# Onsager's bound, improved by the squares of the random-phase approximation: one C=N bond and one C–H σ bond of formaldoxime with its C–H5 bond stretched to 2.60 Å

Formaldoxime (CH₃NO, SMILES C=NO), with its C–H5 bond stretched from 1.08 to 2.60 Å. Bond lengths in Å: C–N 1.26. We keep 6 electrons in 6 localized RHF/cc-pVDZ orbitals, and freeze the other 18. Filled in the mean field: 1 = σ(C–N), 2 = π(C–N), 3 = σ(C–H5). Empty: 4 = σ*(C–H5), 5 = π*(C–N), 6 = σ*(C–N). The exchange integrals (pq|pq) listed below are rounded up, to keep the repulsion positive.

H = Σ h_pq E_pq + ½ Σ (pq|rs) (E_pq E_rs − δ_qr E_ps), where E_pq = a†_p↑ a_q↑ + a†_p↓ a_q↓. It is defined by these rounded integrals, in millihartree, with h_pq = h_qp and (pq|rs) = (qp|rs) = (rs|pq). Any others are zero.
h11 = −3683, h22 = −2664, h33 = −1917, h44 = −1979, h55 = −2328, h66 = −2154, h13 = −18, h14 = 15, h16 = 56, h25 = 35, h34 = −480, h36 = −67, h46 = −67
(11|11) = 850, (11|22) = 588, (11|33) = 309, (11|44) = 369, (11|55) = 560, (11|66) = 736, (22|22) = 518, (22|33) = 281, (22|44) = 324, (22|55) = 511, (22|66) = 552, (33|33) = 395, (33|44) = 412, (33|55) = 295, (33|66) = 316, (44|44) = 457, (44|55) = 343, (44|66) = 378, (55|55) = 532, (55|66) = 556, (66|66) = 700
(12|12) = 79, (13|13) = 14, (14|14) = 17, (15|15) = 28, (16|16) = 158, (23|23) = 8, (24|24) = 10, (25|25) = 155, (26|26) = 33, (34|34) = 170, (35|35) = 12, (36|36) = 14, (45|45) = 16, (46|46) = 24, (56|56) = 43
(11|13) = −10, (11|14) = −18, (11|16) = −59, (11|25) = −48, (11|34) = 140, (11|36) = 26, (11|46) = 22, (22|13) = −3, (22|14) = −9, (22|16) = −35, (22|25) = −44, (22|34) = 112, (22|36) = 15, (22|46) = 12, (33|13) = 12, (33|14) = 17, (33|16) = 39, (33|25) = 52, (33|34) = −4, (33|36) = 4, (33|46) = 8, (44|13) = 14, (44|14) = 18, (44|16) = 50, (44|25) = 58, (44|34) = 15, (44|36) = 6, (44|46) = 10, (55|13) = −1, (55|14) = −7, (55|16) = −23, (55|25) = −25, (55|34) = 124, (55|36) = 11, (55|46) = 8, (66|13) = −6, (66|14) = −13, (66|16) = −37, (66|25) = −27, (66|34) = 146, (66|36) = 17, (66|46) = 13
(12|15) = −10, (12|23) = 3, (12|24) = 1, (12|26) = −2, (12|35) = 12, (12|45) = 13, (12|56) = 51, (13|14) = 13, (13|16) = 13, (13|25) = 12, (13|34) = 11, (13|36) = 8, (13|46) = 13, (14|16) = 14, (14|25) = 13, (14|34) = 5, (14|36) = 10, (14|46) = 14, (15|23) = 6, (15|24) = 7, (15|26) = 29, (15|35) = 2, (15|45) = 1, (15|56) = −4, (16|25) = 119, (16|34) = 36, (16|36) = −8, (16|46) = −9, (23|24) = 8, (23|26) = 6, (23|35) = 8, (23|45) = 9, (23|56) = 3, (24|26) = 6, (24|35) = 8, (24|45) = 9, (24|56) = 1, (25|34) = 39, (25|36) = −8, (25|46) = −10, (26|35) = 3, (26|45) = 2, (26|56) = 1, (34|36) = 5, (34|46) = 3, (35|45) = 12, (35|56) = 8, (36|46) = 16, (45|56) = 9

Proved bounds are rounded outwards, the gaps between them come from the printed numbers, and a number after “at most” is rounded up. Means, estimates and other approximate numbers below are rounded one at a time, so a list of them can miss its exact total in the last digit, and one that shows as zero may just be small. The bounds and gains that are used to compare choices come from unrounded coefficients, so a proof with rounded ones can differ from them. Choices that are combined are tuned again together, so their gains do not simply add.

The aim is to bound the lowest energy E of 6 electrons from below, by writing H as nonnegative operators plus a one-electron operator. Write E12 for E_pq with p = 1 and q = 2, n1 = E11, T12 = E12 + E21 and |A|² = A†A.

## The repulsion as a sum of squares

Measure the densities from their mean-field values: δn1 = n1 − 2, δn2 = n2 − 2, δn3 = n3 − 2, δn4 = n4, δn5 = n5 and δn6 = n6. Let X_pq be δn_p for p = q and T_pq for p < q, and W = ½ Σ (pq|rs) X_pq X_rs, summed over p ≤ q and r ≤ s. Then H − W = Σ h_pq E_pq + J − S. Here J is the mean field's Hartree potential less its Hartree energy, and S = ½ Σ (pr|rq) E_pq is the self-interaction:
J = −8238 + 3494 n1 + 2774 n2 + 1970 n3 + 2210 n4 + 2732 n5 + 3208 n6 − 2 T13 − 20 T14 − 110 T16 − 80 T25 + 496 T34 + 90 T36 + 84 T46
S = 573 n1 + 401.5 n2 + 306.5 n3 + 347 n4 + 393 n5 + 486 n6 + 2 T13 + 2 T14 − 40 T16 − 30.5 T25 + 30 T34 + 25.5 T36 + 28.5 T46

Completing the square in each X in turn (a Cholesky factorization) writes W as a sum of squares of Hermitian operators, whose weights are all positive: δn1 425, δn2 56, δn3 121, δn4 12, δn5 11, δn6 12, T12 40, T13 6.3, T14 2.2, T15 13, T16 62, T23 3.2, T24 0.96, T25 27, T26 0.78, T34 34, T35 1.2, T36 1.8, T45 1.5, T46 1.6, T56 4.6. Dropping W, as Onsager did, leaves
H ≥ −8238 − 762 n1 − 291.5 n2 − 253.5 n3 − 116 n4 + 11 n5 + 568 n6 − 22 T13 − 7 T14 − 14 T16 − 14.5 T25 − 14 T34 − 2.5 T36 − 11.5 T46
A one-electron operator is least when the lowest eigenvectors of its matrix are filled with two electrons each. Its eigenvalues, rounded down, are −763.2, −292.2, −254, −114.8, 11.6 and 568.3, so E ≥ −8238 − 2·763.2 − 2·292.2 − 2·254 = −10856.8. Here and below, weights and slacks are shown rounded, but the weights' signs and the bounds on the eigenvalues were checked in exact arithmetic.

## A trial state

H is small enough to diagonalize numerically, so we use the ground state and its energy to choose a short trial state, allowing up to seven configurations and 26 determinants in all. For an upper bound, mix these configurations, where |↑↓20↑↓⟩ means a†_1↑ a†_2↓ a†_3↑ a†_3↓ a†_5↑ a†_6↓ acting on the vacuum, and so on:
φ1 = |222000⟩
φ2 = |220200⟩
φ3 = |202020⟩
φ4 = |↑↑20↓↓⟩ − 2|↑↓20↑↓⟩ + |↑↓20↓↑⟩ + |↓↑20↑↓⟩ − 2|↓↑20↓↑⟩ + |↓↓20↑↑⟩
φ5 = |022002⟩
φ6 = |200220⟩
φ7 = |↑↑02↓↓⟩ − 2|↑↓02↑↓⟩ + |↑↓02↓↑⟩ + |↓↑02↑↓⟩ − 2|↓↑02↓↑⟩ + |↓↓02↑↑⟩
The determinant |222000⟩ has the energy −2·3683 − 2·2664 − 2·1917 + 850 + 518 + 395 + 4·588 + 4·309 + 4·281 − 2·79 − 2·14 − 2·8 = −10255. By the Slater–Condon rules, the lower triangle of ⟨φi|H + 10255|φj⟩ is
φ1: 0
φ2: 170, 340
φ3: 155, 0, 724
φ4: 714, 0, 408, 24006
φ5: 158, 0, 0, 408, 2884
φ6: 0, 155, 170, 0, 0, 1080
φ7: 0, 714, 0, 2040, 0, 408, 28146
Take ψ = 200 φ1 − 82 φ2 − 37 φ3 − 5 φ4 − 10 φ5 + 15 φ6 + 2 φ7. Then ⟨ψ|H + 10255|ψ⟩ = −6037302 and ⟨ψ|ψ⟩ = 48766, so E ≤ −10255 − 6037302/48766 ≤ −10378.8.

## Where the slack is

Dropping W treats every X as if it could stay at zero. But in |222000⟩ a transition density T_ia, from an orbital i to an emptier orbital a, has ⟨T_ia²⟩ = n_i − n_a, so the loss should be near ½ Σ (n_i − n_a)(ia|ia) = 17 + 28 + 158 + 10 + 155 + 33 + 170 + 12 + 14 = 597. The bounds are in fact about 478.0 apart, of which ⟨W⟩ in ψ is 396.9, and 81.1 is the one-electron operator's mean in ψ above its minimum.

## Squares that nearly vanish on the ground state

The de-excitation E_ia gives zero on the mean-field state, so a square built around it wastes little. With a little T_ia added, w E_ia + c T_ia = (w + c) E_ia + c E_ai has the form of an annihilation operator of the random-phase approximation. For any C = Σ c_pq X_pq and w > 0,
|w E_ia + C|²/w = w E_ai E_ia + ½ (T_ia C + C T_ia) + C²/w + ½ [E_ai − E_ia, C].
The two middle terms come out of W. The commutator is a one-electron operator, by [E_pq, E_rs] = δ_qr E_ps − δ_ps E_rq. The first term has to be paid for by the gap between the two orbitals' levels, which are the coefficients of n_i and n_a in the bound on H above. The operator E_ai E_ia is at most 2, and vanishes if a is empty or i is full, so for any split w = u + v with u, v ≥ 0,
2u (2 − n_i) + 2v n_a − w E_ai E_ia ≥ 0.
Subtracting this from H raises level i by 2u and lowers level a by 2v. For an estimate take C = c T_ia alone. It uses up the term ½ K T_ia² of W, where K = (ia|ia), when c + c²/w = K/2, and its commutator c (n_a − n_i) then gains c for each electron that i has more than a. The levels meet when 2w + 2c reaches their gap Δ, which gives c = KΔ/(2K + 2Δ).

| excitation i → a | K | Δ | c | w | estimated gain |
| --- | --- | --- | --- | --- | --- |
| 1 → 4 | 17 | 646 | 8.3 | 315 | 17 |
| 1 → 5 | 28 | 773 | 13.5 | 373 | 27 |
| 1 → 6 | 158 | 1330 | 70.6 | 594 | 141 |
| 2 → 4 | 10 | 175.5 | 4.7 | 83 | 9 |
| 2 → 5 | 155 | 302.5 | 51 | 100 | 102 |
| 2 → 6 | 33 | 859.5 | 16 | 414 | 32 |
| 3 → 4 | 170 | 137.5 | 38 | 31 | 76 |
| 3 → 5 | 12 | 264.5 | 5.7 | 127 | 11 |
| 3 → 6 | 14 | 821.5 | 7 | 404 | 14 |

Excitations that share an orbital have to share its distance from the Fermi level, so begin with the best set that share none, leaving out any that gains under a tenth as much as the largest. That is 1 → 6, 2 → 5 and 3 → 4, for an estimated gain of 319. Once T_ia² is used up, W can stay positive only if its other terms with T_ia go too. So each further X_pq enters C with about (ia|pq)/(1 + 2c/w), less whatever any other squares already take of that coupling. Since all the levels have to fit around one Fermi level, we take w and its split into u and v from a numerical optimization of every coefficient, and then tune them to suit this rule for C.

For 1 → 6 take u = 250 and v = 280:
1000 − 500 n1 + 560 n6 − 530 E61E16 ≥ 0
|530 E16 + C16|²/530 ≥ 0, with C16 = 68.2 T16 − 45 δn1 − 25 δn2 + 26 δn3 + 34 δn4 − 17 δn5 − 29 δn6 + 9 T13 + 10 T14 + 74.7 T25 + 23.1 T34 − 6 T36 − 6 T46
½ [E61 − E16, C16] = −68.2 n1 + 68.2 n6 + 3 T13 + 3 T14 − 8 T16 + 4.5 T36 + 5 T46

For 2 → 5 take u = 31 and v = 56:
124 − 62 n2 + 112 n5 − 87 E52E25 ≥ 0
|87 E25 + C25|²/87 ≥ 0, with C25 = 43.9 T25 − 22 δn1 − 22 δn2 + 23 δn3 + 24 δn4 − 14 δn5 − 14 δn6 + 4 T13 + 5 T14 + 12.3 T16 + 10.6 T34 − 3 T36 − 4 T46
½ [E52 − E25, C25] = −43.9 n2 + 43.9 n5 − 4 T25

For 3 → 4 take u = 15 and v = 9:
60 − 30 n3 + 18 n4 − 24 E43E34 ≥ 0
|24 E34 + C34|²/24 ≥ 0, with C34 = 33.7 T34 + 39 δn1 + 31 δn2 − 3 δn3 + 2 δn4 + 34 δn5 + 40 δn6 + 2 T13 + T14 + T16 + 2.9 T25 + 2 T36 + T46
½ [E43 − E34, C34] = −33.7 n3 + 33.7 n4 − 0.5 T13 + T14 − 2.5 T34 − 0.5 T36 + T46

Subtract all these nonnegative operators from H. An exact Cholesky factorization confirms that what remains of W is still a sum of squares. Its terms in the T_ia² are roughly
8.0 T14² + 14 T15² + 0.24 T16² + 5.0 T24² + 0.57 T25² + 17 T26² + 1.7 T34² + 6.0 T35² + 6.7 T36²
Dropping it leaves
H ≥ −9422 − 193.8 n1 − 185.6 n2 − 189.8 n3 − 167.7 n4 − 144.9 n5 − 60.2 n6 − 24.5 T13 − 11 T14 − 6 T16 − 10.5 T25 − 11.5 T34 − 6.5 T36 − 17.5 T46
Its eigenvalues, rounded down, are −222.3, −188.2, −167.7, −164.5, −142.4 and −57.2, so E ≥ −9422 − 2·222.3 − 2·188.2 − 2·167.7 = −10578.4.

The lower bound is at most 199.6 below the upper bound. Evaluating each nonnegative part in ψ shows where that slack lies.

| part | slack |
| --- | --- |
| the bound on E61E16 | 4.1 |
| the square for 1 → 6 | 9.0 |
| the bound on E52E25 | 6.0 |
| the square for 2 → 5 | 10.4 |
| the bound on E43E34 | 6.9 |
| the square for 3 → 4 | 9.0 |
| what remains of W | 125.5 |
| the one-electron part | 28.8 |
| rounding of the total and of the rows above | −0.1 |

## What to add next

- A square for another excitation takes its exchange integral out of W, but competes for the same gaps.
- The bound on E_ai E_ia is loose when both electrons have moved from i to a. Squares of pair operators can put that slack to use. A plain square leaves a loss of K − 2c = K²/(K + Δ), which is roughly twice the pair's true correlation energy, so they should win back about half of that.
- Any sum q of the δn is an integer, so q(q + 1) ≥ 0 and q(q − 1) ≥ 0. Subtracting a multiple of the first spends some of W to lower those orbitals' levels, and of the second to raise them, which can leave more room for u and v.
- A leftover term in T_ia lets the one-electron part mix i and a without paying any repulsion. Centring the squares on another density adds that density's potential, which can cancel the term.

With every coefficient optimized numerically, the inequalities used so far would give about −10574.3. The table has a selection of candidates. Of the other excitations, we try only the five with the largest estimated gains. The last column is how much each candidate would add to that, optimized in the same way (computed, not proved).

| candidate | evidence | gain |
| --- | --- | --- |
| a square for 1 → 4 | what remains of W's T14² term is 14 in ψ, and level 4 is now 26 above level 1 | 4.4 |
| a square for 1 → 5 | what remains of W's T15² term is 27 in ψ, and level 5 is now 49 above level 1 | 25.0 |
| a square for 2 → 6 | what remains of W's T26² term is 32 in ψ, and level 6 is now 125 above level 2 | 23.4 |
| a square for 3 → 5 | what remains of W's T35² term is 10 in ψ, and level 5 is now 45 above level 3 | 7.6 |
| a square for 3 → 6 | what remains of W's T36² term is 11 in ψ, and level 6 is now 130 above level 3 | 17.7 |
| pair squares for 1 → 6 | ½ K²/(K + Δ) ≈ 8.4 | 6.7 |
| pair squares for 2 → 5 | ½ K²/(K + Δ) ≈ 26.3 | 13.7 |
| pair squares for 3 → 4 | ½ K²/(K + Δ) ≈ 47.0 | 13.0 |
| a downward shift of levels 2 and 5 | now at −186 and −145 | 0.0 |
| an upward shift of levels 3 and 4 | now at −190 and −168 | 0.0 |
| new centres | T34 has the coefficient −12, and level 4 is now 22 above level 3 | 24.9 |

Go through the best candidates in order of gain, keeping each that still adds enough to those already kept, up to three now and two more in a second and last round. What counts as enough is set afresh in each round, from its best gain and the distance to the upper bound. Take a square for 1 → 5, new centres and a square for 2 → 6, for a bound of about −10512.0.

After that the others would add: a square for 1 → 4, 9.3; a square for 3 → 5, 4.6; a square for 3 → 6, 7.8; pair squares for 1 → 6, 7.7; pair squares for 2 → 5, 12.1; pair squares for 3 → 4, 12.8; a downward shift of levels 2 and 5, 0.0; an upward shift of levels 3 and 4, 0.0. None of these is much more than a tenth of the distance to the upper bound, so stop there.

## The improved proof

Start again from Onsager's form of H, with new weights and with operators D in place of the C. The weights are found as before, and the D follow the same rule as the C. With that rule and the rounding, the proof can fall short of the optimized bound.

For 1 → 6 take u = 165 and v = 240:
660 − 330 n1 + 480 n6 − 405 E61E16 ≥ 0
|405 E16 + D16|²/405 ≥ 0, with D16 = 65.6 T16 − 42.3 δn1 − 23.5 δn2 + 24 δn3 + 31.6 δn4 − 16.7 δn5 − 27.8 δn6 + 8.5 T13 + 9.3 T14 + 66.5 T25 + 20.5 T34 − 5.3 T36 − 5.8 T46
½ [E61 − E16, D16] = −65.6 n1 + 65.6 n6 + 2.65 T13 + 2.9 T14 − 7.25 T16 + 4.25 T36 + 4.65 T46

For 2 → 5 take u = 30 and v = 66:
120 − 60 n2 + 132 n5 − 96 E52E25 ≥ 0
|96 E25 + D25|²/96 ≥ 0, with D25 = 45 T25 − 22.6 δn1 − 22.7 δn2 + 23.2 δn3 + 24.4 δn4 − 14.4 δn5 − 14.3 δn6 + 4.4 T13 + 5 T14 + 15.8 T16 + 10.5 T34 − 3.4 T36 − 4.3 T46
½ [E52 − E25, D25] = −45 n2 + 45 n5 − 4.15 T25

For 3 → 4 take u = 19 and v = 13:
76 − 38 n3 + 26 n4 − 32 E43E34 ≥ 0
|32 E34 + D34|²/32 ≥ 0, with D34 = 37.8 T34 + 44.3 δn1 + 35.4 δn2 − 3.4 δn3 + 1.9 δn4 + 38.2 δn5 + 45.1 δn6 + 2.7 T13 + 0.9 T14 + 1.6 T16 + 3.5 T25 + 1.9 T36 + 1.3 T46
½ [E43 − E34, D34] = −37.8 n3 + 37.8 n4 − 0.45 T13 + 1.35 T14 − 2.65 T34 − 0.65 T36 + 0.95 T46

For 1 → 5 take u = 68 and v = 0:
272 − 136 n1 − 68 E51E15 ≥ 0
|68 E15 + D15|²/68 ≥ 0, with D15 = 10.5 T15 − 7.7 T12 + 3.7 T23 + 4.5 T24 + 10.1 T26 + 1.1 T35 + 0.4 T45 − 3.4 T56
½ [E51 − E15, D15] = −10.5 n1 + 10.5 n5 − 0.55 T13 − 0.2 T14 + 1.7 T16 − 3.85 T25

For 2 → 6 take u = 0 and v = 81:
162 n6 − 81 E62E26 ≥ 0
|81 E26 + D26|²/81 ≥ 0, with D26 = 12.9 T26 + 0.2 T12 + 12 T15 + 3.7 T23 + 3.5 T24 + 2 T35 + 1.4 T45 + 1.5 T56
½ [E62 − E26, D26] = −12.9 n2 + 12.9 n6 + 0.1 T16 − 0.75 T25 + 1.85 T36 + 1.75 T46

To recentre, replace each X by X − x in the D and in what remains of W, and each E_ia in its square by E_ia − x_ia/2. These squares stay nonnegative, and the commutators don't change. The x are tuned numerically along with the weights, and x_ia tends to have the opposite sign to the leftover coefficient of T_ia:
−0.02 for δn1, −0.1 for δn2, −0.3 for δn3, 0.3 for δn4, 0.1 for δn5, 0.02 for δn6, 0.16 for T13, 0.18 for T14, 0.1 for T36, 0.18 for T46
The old squares minus the new ones is linear in the X, and joins the one-electron part. It is Σ (pq|rs) x_pq (X_rs − ½ x_rs) + ½ Σ w x_ia (T_ia − ½ x_ia). That comes to
−86.8878 + 14.64 n1 + 13.04 n2 + 13.46 n3 + 23.46 n4 + 17.54 n5 + 19.02 n6 + 8.6 T13 + 9.26 T14 + 7.12 T16 + 5.78 T25 + 10.72 T34 + 7.38 T36 + 10.54 T46

Subtract all these nonnegative operators from H. An exact Cholesky factorization confirms that what remains of W is still a sum of squares. Its terms in the T_ia² are roughly
8.0 T14² + 0.10 T15² + 0.094 T16² + 4.6 T24² + 0.10 T25² + 0.045 T26² + 0.36 T34² + 5.9 T35² + 6.7 T36²
Dropping it leaves
H ≥ −9452.8878 − 205.26 n1 − 160.56 n2 − 164.24 n3 − 156.34 n4 − 158.96 n5 − 133.48 n6 − 15.05 T13 − 1.79 T14 − 1.43 T16 + 0.03 T25 − 0.63 T34 − 0.57 T36 − 8.31 T46
Its eigenvalues, rounded down, are −210.4, −160.6, −159.4, −159, −159 and −130.8, so E ≥ −9452.8878 − 2·210.4 − 2·160.6 − 2·159.4 = −10513.6878.

The lower bound is at most 134.9 below the upper bound. Evaluating each nonnegative part in ψ shows where that slack lies.

| part | slack |
| --- | --- |
| the bound on E61E16 | 3.1 |
| the square for 1 → 6 | 12.8 |
| the bound on E52E25 | 6.6 |
| the square for 2 → 5 | 9.3 |
| the bound on E43E34 | 9.2 |
| the square for 3 → 4 | 6.1 |
| the bound on E51E15 | 1.5 |
| the square for 1 → 5 | 6.6 |
| the bound on E62E26 | 1.8 |
| the square for 2 → 6 | 7.7 |
| what remains of W | 66.2 |
| the one-electron part | 3.9 |
| rounding of the total and of the rows above | 0.1 |

## Result

So, rounding outwards, −10513.7 ≤ E ≤ −10378.8 is proved for this Hamiltonian. The window is 134.9 millihartree wide, against the 123.8 by which the upper bound lies below the mean-field determinant. Diagonalizing in floating point gives E ≈ −10386.4, which isn't part of the proof.